Anticommuting sets for eight Majorana fermions with eight couplings

The γᵢ are Hermitian, with γᵢγⱼ + γⱼγᵢ = 2δᵢⱼ, and act on 16 states, of both fermion parities. A string is a Hermitian product such as iγ₁γ₂, and squares to 1. Enclose the lowest eigenvalue E₀ of
  (a) H = −γ₁γ₂γ₃γ₄ − γ₁γ₂γ₃γ₅ + 2γ₁γ₂γ₄γ₅ − 2γ₁γ₂γ₄γ₈ − γ₃γ₄γ₆γ₈ + γ₃γ₄γ₇γ₈ + 2γ₃γ₅γ₆γ₇ + γ₄γ₅γ₇γ₈
  (b) H = γ₁γ₂γ₃γ₄ − 3γ₁γ₂γ₃γ₅ − 3γ₁γ₂γ₄γ₅ − 4γ₁γ₂γ₄γ₈ + 3γ₃γ₄γ₆γ₈ + 3γ₃γ₄γ₇γ₈ − 3γ₃γ₅γ₆γ₇ + γ₄γ₅γ₇γ₈

Bounds are rounded outwards (lower ones down, upper ones up). Percentages come from the rounded numbers as printed.

(a) Giving each term its own lowest eigenvalue, E₀ ≥ −11. These terms anticommute:
  γ₁γ₂γ₃γ₄ with γ₁γ₂γ₃γ₅, γ₁γ₂γ₄γ₅, γ₁γ₂γ₄γ₈, γ₃γ₅γ₆γ₇, γ₄γ₅γ₇γ₈
  γ₁γ₂γ₃γ₅ with γ₁γ₂γ₄γ₅, γ₃γ₄γ₆γ₈, γ₃γ₄γ₇γ₈, γ₄γ₅γ₇γ₈
  γ₁γ₂γ₄γ₅ with γ₁γ₂γ₄γ₈, γ₃γ₄γ₆γ₈, γ₃γ₄γ₇γ₈, γ₃γ₅γ₆γ₇
  γ₃γ₄γ₆γ₈ with γ₃γ₄γ₇γ₈
  γ₃γ₄γ₇γ₈ with γ₄γ₅γ₇γ₈
A sum Σ aP of mutually anticommuting strings squares to Σ a², so it is at least −√(Σ a²). Splitting the terms into such groups,
  −γ₁γ₂γ₃γ₄ + 2γ₁γ₂γ₄γ₅ + 2γ₃γ₅γ₆γ₇ ≥ −√(1 + 4 + 4) = −3
  −γ₁γ₂γ₃γ₅ − γ₃γ₄γ₆γ₈ + γ₃γ₄γ₇γ₈ ≥ −√(1 + 1 + 1) = −√3
  −2γ₁γ₂γ₄γ₈ + γ₄γ₅γ₇γ₈ ≥ −3 (term by term)
and E₀ ≥ −6 − √3 ≥ −7.7321.

Putting a = ⟨P⟩ gives Σ⟨P⟩² ≤ 1 on any such set. These inequalities can be added with weights, even where the sets overlap. The weighted sets
  5 × {γ₁γ₂γ₃γ₄, γ₁γ₂γ₄γ₅, γ₃γ₅γ₆γ₇}
  5 × {γ₁γ₂γ₃γ₄, γ₁γ₂γ₄γ₅, γ₁γ₂γ₄γ₈}
  3 × {γ₁γ₂γ₃γ₅, γ₁γ₂γ₄γ₅, γ₃γ₄γ₆γ₈, γ₃γ₄γ₇γ₈}
  3 × {γ₁γ₂γ₃γ₅, γ₃γ₄γ₇γ₈, γ₄γ₅γ₇γ₈}
add up to 10⟨γ₁γ₂γ₃γ₄⟩² + 6⟨γ₁γ₂γ₃γ₅⟩² + 13⟨γ₁γ₂γ₄γ₅⟩² + 5⟨γ₁γ₂γ₄γ₈⟩² + 3⟨γ₃γ₄γ₆γ₈⟩² + 6⟨γ₃γ₄γ₇γ₈⟩² + 5⟨γ₃γ₅γ₆γ₇⟩² + 3⟨γ₄γ₅γ₇γ₈⟩² ≤ 16. By Cauchy–Schwarz, with each squared coupling divided by its coefficient in that sum,
  ⟨H⟩² ≤ 16·(1/10 + 1/6 + 4/13 + 4/5 + 1/3 + 1/6 + 4/5 + 1/3) = 3128/65,
so E₀ ≥ −6.9371.

For an upper bound, start from the uniform mixture with γ₁γ₂γ₃γ₅ = γ₁γ₂γ₄γ₈ = 1, γ₃γ₅γ₆γ₇ = −1. With c = cos θ and s = sin θ, U = exp(iθG/2) has U†PU = cP + i·sPG if P anticommutes with G. Apply U in turn for
  G = iγ₁γ₂γ₄γ₅γ₇γ₈, c₁ = 21/29, s₁ = −20/29
  G = iγ₅γ₈, c₂ = 12/13, s₂ = 5/13
Only products of the fixed strings have nonzero means in the starting state, so ⟨γ₁γ₂γ₃γ₄⟩ = ⟨γ₃γ₄γ₆γ₈⟩ = ⟨γ₄γ₅γ₇γ₈⟩ = 0, ⟨γ₁γ₂γ₃γ₅⟩ = c₁c₂ = 252/377, ⟨γ₁γ₂γ₄γ₅⟩ = −s₂ = −5/13, ⟨γ₁γ₂γ₄γ₈⟩ = c₂ = 12/13, ⟨γ₃γ₄γ₇γ₈⟩ = s₁c₂ = −240/377, ⟨γ₃γ₅γ₆γ₇⟩ = −c₂ = −12/13. This gives ⟨H⟩ = −252/377 + 2·(−5/13) − 2·(12/13) − 240/377 + 2·(−12/13) = −2174/377 ≤ −5.7665.

Hence −6.9371 ≤ E₀ ≤ −5.7665, a gap of 20% of the trial energy's depth below the spectrum's mean (at 0). Numerically (uncertified) E₀ ≈ −5.8326, so the lower bound has 94% of the slack.

(b) Term by term, E₀ ≥ −21. Grouping the terms,
  γ₁γ₂γ₃γ₄ − 4γ₁γ₂γ₄γ₈ ≥ −√(1 + 16) = −√17
  −3γ₁γ₂γ₃γ₅ − 3γ₁γ₂γ₄γ₅ + 3γ₃γ₄γ₆γ₈ + 3γ₃γ₄γ₇γ₈ ≥ −√(9 + 9 + 9 + 9) = −6
  −3γ₃γ₅γ₆γ₇ + γ₄γ₅γ₇γ₈ ≥ −4 (term by term)
and E₀ ≥ −10 − √17 ≥ −14.1232.

The weighted sets
  2 × {γ₁γ₂γ₃γ₄, γ₁γ₂γ₄γ₅, γ₃γ₅γ₆γ₇}
  3 × {γ₁γ₂γ₃γ₄, γ₁γ₂γ₄γ₅, γ₁γ₂γ₄γ₈}
  3 × {γ₁γ₂γ₃γ₅, γ₁γ₂γ₄γ₅, γ₃γ₄γ₆γ₈, γ₃γ₄γ₇γ₈}
  1 × {γ₁γ₂γ₃γ₅, γ₃γ₄γ₇γ₈, γ₄γ₅γ₇γ₈}
add up to 5⟨γ₁γ₂γ₃γ₄⟩² + 4⟨γ₁γ₂γ₃γ₅⟩² + 8⟨γ₁γ₂γ₄γ₅⟩² + 3⟨γ₁γ₂γ₄γ₈⟩² + 3⟨γ₃γ₄γ₆γ₈⟩² + 4⟨γ₃γ₄γ₇γ₈⟩² + 2⟨γ₃γ₅γ₆γ₇⟩² + ⟨γ₄γ₅γ₇γ₈⟩² ≤ 9. By Cauchy–Schwarz,
  ⟨H⟩² ≤ 9·(1/5 + 9/4 + 9/8 + 16/3 + 9/3 + 9/4 + 9/2 + 1) = 7077/40,
so E₀ ≥ −13.3014.

For an upper bound, start from the uniform mixture with γ₁γ₂γ₃γ₅ = γ₃γ₅γ₆γ₇ = γ₁γ₂γ₄γ₈ = 1. Apply U in turn for
  G = iγ₁γ₂γ₄γ₅γ₇γ₈, c₁ = 21/29, s₁ = −20/29
  G = iγ₁γ₂γ₃γ₄γ₇γ₈, c₂ = 4/5, s₂ = −3/5
  G = iγ₅γ₈, c₃ = 40/41, s₃ = −9/41
Then ⟨γ₁γ₂γ₃γ₄⟩ = 0, ⟨γ₁γ₂γ₃γ₅⟩ = c₁c₂c₃ = 672/1189, ⟨γ₁γ₂γ₄γ₅⟩ = −s₃ = 9/41, ⟨γ₁γ₂γ₄γ₈⟩ = ⟨γ₃γ₅γ₆γ₇⟩ = c₃ = 40/41, ⟨γ₃γ₄γ₆γ₈⟩ = c₁s₂c₃ = −504/1189, ⟨γ₃γ₄γ₇γ₈⟩ = s₁c₃ = −800/1189, ⟨γ₄γ₅γ₇γ₈⟩ = −c₁s₂ = 63/145. This gives ⟨H⟩ = −3·(672/1189) − 3·(9/41) − 4·(40/41) + 3·(−504/1189) + 3·(−800/1189) − 3·(40/41) + 63/145 = −2468/205 ≤ −12.0390.

Hence −13.3014 ≤ E₀ ≤ −12.0390, a gap of 10% of the trial energy's depth below the spectrum's mean (at 0). Numerically E₀ ≈ −12.0992, so the lower bound has 95% of the slack.